A sum of squares for a cluster–Ising model on the complete bipartite graph of 2 + 3 sites

Each site has a spin ½ with Pauli matrices X, Y, Z, and a string is a product of these. Enclose the lowest eigenvalue E₀ of
  (a) H = −2X₁Z₃Z₄Z₅ − 2X₂Z₃Z₄Z₅ − Z₁Z₂X₃ − Z₁Z₂X₄ − Z₁Z₂X₅ + 2Y₁Y₃ + 2Y₁Y₄ + 2Y₁Y₅ + 2Y₂Y₃ + 2Y₂Y₄ + 2Y₂Y₅
  (b) H = −3X₁Z₃Z₄Z₅ − 3X₂Z₃Z₄Z₅ − 2Z₁Z₂X₃ − 2Z₁Z₂X₄ − 2Z₁Z₂X₅ + 3Z₁Z₃ + 3Z₁Z₄ + 3Z₁Z₅ + 3Z₂Z₃ + 3Z₂Z₄ + 3Z₂Z₅

Bounds are rounded outwards (lower ones down, upper ones up). Unless stated otherwise, percentages come from the rounded numbers as printed.

(a) Giving each term its own lowest eigenvalue, E₀ ≥ −19. The aim is to write the energy as a constant plus squares A†A, whose means cannot be negative. H is unchanged by the site permutations (3 4 5), (1 2) and (3 4). Average the ground state over the group that these generate, and write ≃ between operators that then have equal means. Then H ≃ −4X₁Z₃Z₄Z₅ − 3Z₁Z₂X₃ + 12Y₁Y₃. In A†A, two strings with real coefficients leave a cross term only if they commute, and a relative factor i reverses that. Take
  A₁ = 12 − 4Z₁Z₂X₅ + 5Y₁Y₃ + 10Y₂Y₃ − X₁X₂ + 4Y₁Y₂
    A₁² = 302 − 96Z₁Z₂X₅ + 200Y₁Y₃ + 280Y₂Y₃ − 24X₁X₂ + 196Y₁Y₂ − 8Y₁Y₂X₅ + 32X₁X₂X₅ + 8Z₁Z₂ ≃ 302 − 96Z₁Z₂X₃ + 480Y₁Y₃ − 24X₁X₂ + 196Y₁Y₂ − 8Y₁Y₂X₃ + 32X₁X₂X₃ + 8Z₁Z₂
  A₂ = 3X₁Z₃Z₄Z₅ + 2X₂Z₃Z₄Z₅ + X₅ − 8X₁X₂ − 6Z₁Z₂
    A₂² = 114 + 12X₁X₂ − 48X₂Z₃Z₄Z₅ − 32X₁Z₃Z₄Z₅ − 16X₁X₂X₅ − 12Z₁Z₂X₅ − 96Y₁Y₂ ≃ 114 + 12X₁X₂ − 80X₁Z₃Z₄Z₅ − 16X₁X₂X₃ − 12Z₁Z₂X₃ − 96Y₁Y₂
Let W = A₁² + 2A₂², and compare it with the energy term by term:
operator | coefficient in W | in 40H
X₁Z₃Z₄Z₅ | 2·(−80) = −160 | −160
Z₁Z₂X₃ | −96 + 2·(−12) = −120 | −120
Y₁Y₃ | 480 | 480
X₁X₂ | −24 + 2·12 = 0 | 0
Y₁Y₂ | 196 + 2·(−96) = 4 | 0
Y₁Y₂X₃ | −8 | 0
X₁X₂X₃ | 32 + 2·(−16) = 0 | 0
Z₁Z₂ | 8 | 0
1 | 302 + 2·114 = 530 | 0
So 40H ≃ W − 530 − 4Y₁Y₂ + 8Y₁Y₂X₃ − 8Z₁Z₂. As ⟨W⟩ ≥ 0 and no string's mean exceeds 1 in size, E₀ ≥ (−530 − 4 − 8 − 8)/40 = −55/4 = −13.75.

For an upper bound, start from the uniform mixture with Y₁Y₃ = Y₁Y₄ = Y₂Y₄ = Y₂Y₅ = −1. With c = cos θ and s = sin θ, U = exp(iθG/2) has U†PU = cP + i·sPG if P anticommutes with G. Apply U in turn for
  G = X₁Y₂Z₃X₄Z₅, c₁ = 24/25, s₁ = 7/25
  G = Y₁X₂Z₃X₄Z₅, c₂ = 24/25, s₂ = 7/25
Only products of the fixed strings have nonzero means in the starting state, so ⟨X₁Z₃Z₄Z₅⟩ = s₁ = 7/25, ⟨X₂Z₃Z₄Z₅⟩ = s₂ = 7/25, ⟨Z₁Z₂X₃⟩ = ⟨Z₁Z₂X₄⟩ = ⟨Z₁Z₂X₅⟩ = 0, ⟨Y₁Y₃⟩ = ⟨Y₁Y₄⟩ = ⟨Y₁Y₅⟩ = −c₂ = −24/25, ⟨Y₂Y₃⟩ = ⟨Y₂Y₄⟩ = ⟨Y₂Y₅⟩ = −c₁ = −24/25. This gives ⟨H⟩ = −2·(7/25) − 2·(7/25) + 2·(−24/25) + 2·(−24/25) + 2·(−24/25) + 2·(−24/25) + 2·(−24/25) + 2·(−24/25) = −12.64.

Hence −13.75 ≤ E₀ ≤ −12.64, a gap of 8.8% of the trial energy's depth below the spectrum's mean (at 0). Numerically (uncertified) E₀ ≈ −12.8986, so the lower bound has 77% of the slack. Of the unrounded lower bound's slack in the ground state, in shares rounded to add up, the squares in turn hold 32%, 21%, and the leftover terms 47%.

(b) Term by term, E₀ ≥ −30. Average as before. Then H ≃ −6X₁Z₃Z₄Z₅ − 6Z₁Z₂X₃ + 18Z₁Z₃. Take
  A₁ = 5Z₁Z₃ + 4iY₂Z₃Z₅ − X₁X₂ + 8Z₁Z₂ + 2iX₁Y₃Z₄Z₅
    A₁†A₁ = 110 + 80Z₂Z₃ + 8X₁Z₂Z₃Z₅ + 64Z₁X₂Z₃Z₅ + 16Y₁Y₂ − 32Y₁Z₂Y₃Z₄Z₅ ≃ 110 + 80Z₁Z₃ + 72Z₁X₂Z₃Z₄ + 16Y₁Y₂ − 32Y₁Z₂Y₃Z₄Z₅
  A₂ = 9Z₅ + 9Z₂ − 4iZ₁Z₂Y₅ + 2iY₁Z₃Z₄Z₅ − 2iY₂Z₃Z₄Z₅ − 2X₁Z₃Z₄
    A₂†A₂ = 190 + 162Z₂Z₅ − 72Z₁Z₂X₅ − 36X₁Z₃Z₄Z₅ − 36X₂Z₃Z₄Z₅ − 36X₁Z₂Z₃Z₄ − 16X₁Z₂Z₃Z₄X₅ + 16Z₁X₂Z₃Z₄X₅ + 16Y₁Z₂Z₃Z₄Y₅ − 8Y₁Y₂ + 8Z₁Z₅ ≃ 190 + 170Z₁Z₃ − 72Z₁Z₂X₃ − 72X₁Z₃Z₄Z₅ − 36Z₁X₂Z₃Z₄ + 16Y₁Z₂Y₃Z₄Z₅ − 8Y₁Y₂
Let W = A₁†A₁ + 2A₂†A₂:
operator | in W | in 24H
X₁Z₃Z₄Z₅ | 2·(−72) = −144 | −144
Z₁Z₂X₃ | 2·(−72) = −144 | −144
Z₁Z₃ | 80 + 2·170 = 420 | 432
Z₁X₂Z₃Z₄ | 72 + 2·(−36) = 0 | 0
Y₁Y₂ | 16 + 2·(−8) = 0 | 0
Y₁Z₂Y₃Z₄Z₅ | −32 + 2·16 = 0 | 0
1 | 110 + 2·190 = 490 | 0
So 24H ≃ W − 490 + 12Z₁Z₃. Thus E₀ ≥ (−490 − 12)/24 = −251/12 ≥ −20.9167.

For an upper bound, take these blocks side by side (unnormalized, with Z = 1 on ↑):
  |↑↑⟩ + 7|↓↑⟩ + |↓↓⟩ on sites 1 and 5, with ⟨Z₁⟩ = −49/51, ⟨Z₅⟩ = 49/51, ⟨X₁Z₅⟩ = 14/51, ⟨Z₁X₅⟩ = −14/51, ⟨Z₁Z₅⟩ = −47/51
  |↑↑↑⟩ + 7|↓↑↑⟩ + |↓↑↓⟩ + |↓↓↑⟩ on sites 2, 3 and 4, with ⟨Z₂⟩ = −25/26, ⟨Z₃⟩ = ⟨Z₄⟩ = 25/26, ⟨Z₂X₃⟩ = ⟨Z₂X₄⟩ = −7/26, ⟨Z₂Z₃⟩ = ⟨Z₂Z₄⟩ = −12/13, ⟨Z₃Z₄⟩ = 12/13, ⟨X₂Z₃Z₄⟩ = 7/26
A term's mean is the product of its parts' means in the blocks. This gives ⟨H⟩ = −3·(14/51)·(12/13) − 3·(7/26)·(49/51) − 2·(−49/51)·(−7/26) − 2·(−49/51)·(−7/26) − 2·(−14/51)·(−25/26) + 3·(−49/51)·(25/26) + 3·(−49/51)·(25/26) + 3·(−47/51) + 3·(−12/13) + 3·(−12/13) + 3·(−25/26)·(49/51) ≤ −19.7164.

Hence −20.9167 ≤ E₀ ≤ −19.7164, a gap of 6.1% of the trial energy's depth below the spectrum's mean (at 0). Numerically E₀ ≈ −20.1266, so the lower bound has 66% of the slack. The squares hold 63%, 29%, and the leftover terms 8%.